Classical spins with off-diagonal and pseudo-dipolar terms on the kagome lattice, with J₁, Γ₁ and P₂

The infinite kagome lattice consists of the integer points (x, y) with x and y not both even, with metric R² = x² + xy + y². Each site has a classical unit vector S in three dimensions, and each pair of class 1 has the energy J₁ S·S′ − Γ₁ n_αn_β(S_αS′_β + S_βS′_α) and each pair of class 2 has the energy P₂(n·S)(n·S′). For the separation (x, y) from S to S′, n is the shortest integer vector along (x + y, −x, −y), and α, β are the axes on which n is not zero.

class | R² | example | pairs per site
1 | 1 | (1,0) to (0,1) | 2
2 | 3 | (−1,0) to (0,1) | 2

Bound the ground-state energy per site, E₀, for (J₁, Γ₁, P₂) = (2, 3, 1), (3, −3, 1), (3, 5, −1) and (−6, −5, −1).

Decimal bounds are rounded outwards (lower ones down, upper ones up). Gaps come from the printed bounds.

The Luttinger–Tisza method relaxes |S| = 1 on every site to ⟨|S|²⟩ = 1 on average. The energy is then a quadratic form in Fourier modes, so E₀ ≥ min λ(k), where λ is the lowest eigenvalue of Λ = ½ Σ M e^(ik·r), summed over the separations r from one sublattice to another, with M the matrix of a bond S·MS′. Here k·r = ux + vy, and the sublattices are those of (0,1), (1,0) and (1,1). The nonzero upper entries are
Λ(1x,2x) = J₁ cos(u−v) + 4P₂ cos(u+v)
Λ(1x,2y) = Λ(1x,2z) = Λ(1y,2x) = Λ(1z,2x) = −2P₂ cos(u+v)
Λ(1x,3x) = Λ(1y,3y) = J₁ cos u + P₂ cos(u−2v)
Λ(1x,3y) = Λ(1y,3x) = Γ₁ cos u + P₂ cos(u−2v)
Λ(1x,3z) = Λ(1y,3z) = Λ(1z,3x) = Λ(1z,3y) = −2P₂ cos(u−2v)
Λ(1y,2y) = Λ(1z,2z) = J₁ cos(u−v) + P₂ cos(u+v)
Λ(1y,2z) = Λ(1z,2y) = Γ₁ cos(u−v) + P₂ cos(u+v)
Λ(1z,3z) = J₁ cos u + 4P₂ cos(u−2v)
Λ(2x,3x) = Λ(2z,3z) = J₁ cos v + P₂ cos(2u−v)
Λ(2x,3y) = Λ(2y,3x) = Λ(2y,3z) = Λ(2z,3y) = −2P₂ cos(2u−v)
Λ(2x,3z) = Λ(2z,3x) = Γ₁ cos v + P₂ cos(2u−v)
Λ(2y,3y) = J₁ cos v + 4P₂ cos(2u−v)

Symmetric points of the zone, with some exact eigenvalues, are:
k₁ = (0°, 0°): −J₁ − Γ₁ − 9P₂, and eight more
k₂ = (90°, 0°): J₁ − Γ₁, 0 (×3), Γ₁ − J₁, and four more
k₃ = (−60°, 60°): (J₁ + Γ₁ − 18P₂)/2, and eight more

For (2, 3, 1), the largest singular value of M is 5 in class 1 and 6 in class 2, so term by term E₀ ≥ −2·5 − 2·6 = −22.
In floating point, λ = −14, −4.2749, −13/2 at the symmetric points. The least found is −14, at k₁. A grid of N steps along each reciprocal period misses at most B(2π/N)²/8, where B sums bounds on Λ's second derivatives in those phases. With B = 41/2, the grids N = 8, 64, 8192 (refined only where needed, in interval arithmetic) each have the least λ = −14, and so prove E₀ ≥ −15.6, −14.025, −14.0001, in 0.1 s.
Coplanar spins with periods (2,0), (0,2), pointing along [1,−1,0] at (1,0); [−1,0,1] at (0,1); [0,1,−1] at (1,1), have energies per site, coupling by coupling, of (−2, −3, −9) and E = −14. So −14.0001 ≤ E₀ ≤ −14. Relative to the size of the upper bound, the gaps were 57% (terms) and 0.00071% (Luttinger–Tisza, all from the grid and rounding).

For (3, −3, 1), the largest singular value of M is 6 in class 1 and 6 in class 2, so term by term E₀ ≥ −2·6 − 2·6 = −24.
Here λ = −9, −6, −9 at the symmetric points. The least found is −9, at k₁ and k₃. With B = 21, the grids N = 8, 64, 8192 each have the least λ = −9, and so prove E₀ ≥ −10.7, −9.026, −9.0001, in 0.2 s.
Coplanar spins with periods (2,0), (0,2), pointing along [−1,1,0] at (1,0); [1,0,−1] at (0,1); [0,−1,1] at (1,1), have energies (−3, 3, −9) and E = −9. So −9.0001 ≤ E₀ ≤ −9. The gaps were 167% (terms) and 0.0011% (Luttinger–Tisza, all from the grid and rounding).

For (3, 5, −1), the largest singular value of M is 8 in class 1 and 6 in class 2, so term by term E₀ ≥ −2·8 − 2·6 = −28.
Here λ = −8, −11.7016, −9.1966 at the symmetric points. The least found is −11.7016, at k₂. With B = 22, the grids N = 8, 64, 8192 each have the least λ = −11.70156, and so prove E₀ ≥ −13.4, −11.729, −11.7016, in 0.2 s. The eigenvector at (90°, 0°) would need |S|² = (0, 3/2, 3/2) on the sublattices.
Noncoplanar spins, optimized in the 12-site cell with periods (4,0), (0,4) (directions not listed), have energies (−2.95376, −4.09674, −4.51199) and E ≤ −11.5624. So −11.7016 ≤ E₀ ≤ −11.5624. The gaps were 142% (terms) and 1.2% (Luttinger–Tisza).

For (−6, −5, −1), the largest singular value of M is 11 in class 1 and 6 in class 2, so term by term E₀ ≥ −2·11 − 2·6 = −34.
Here λ = −19.0711, −10, −11/2 at the symmetric points. The least found is −19.0711, at k₁. With B = 47/2, the grids N = 8, 64, 8192 each have the least λ = −19.07107, and so prove E₀ ≥ −20.9, −19.100, −19.0711, in 0.1 s.
Noncoplanar spins with periods (2,0), (0,2), pointing along [−500,−500,−707] at (1,0); [−500,−707,−500] at (0,1); [−707,−500,−500] at (1,1), have energies (−11.4857, −7.4996, −0.0857) and E ≤ −19.0710. So −19.0711 ≤ E₀ ≤ −19.0710. The gaps were 78% (terms) and 0.00052% (Luttinger–Tisza, all from the grid and rounding).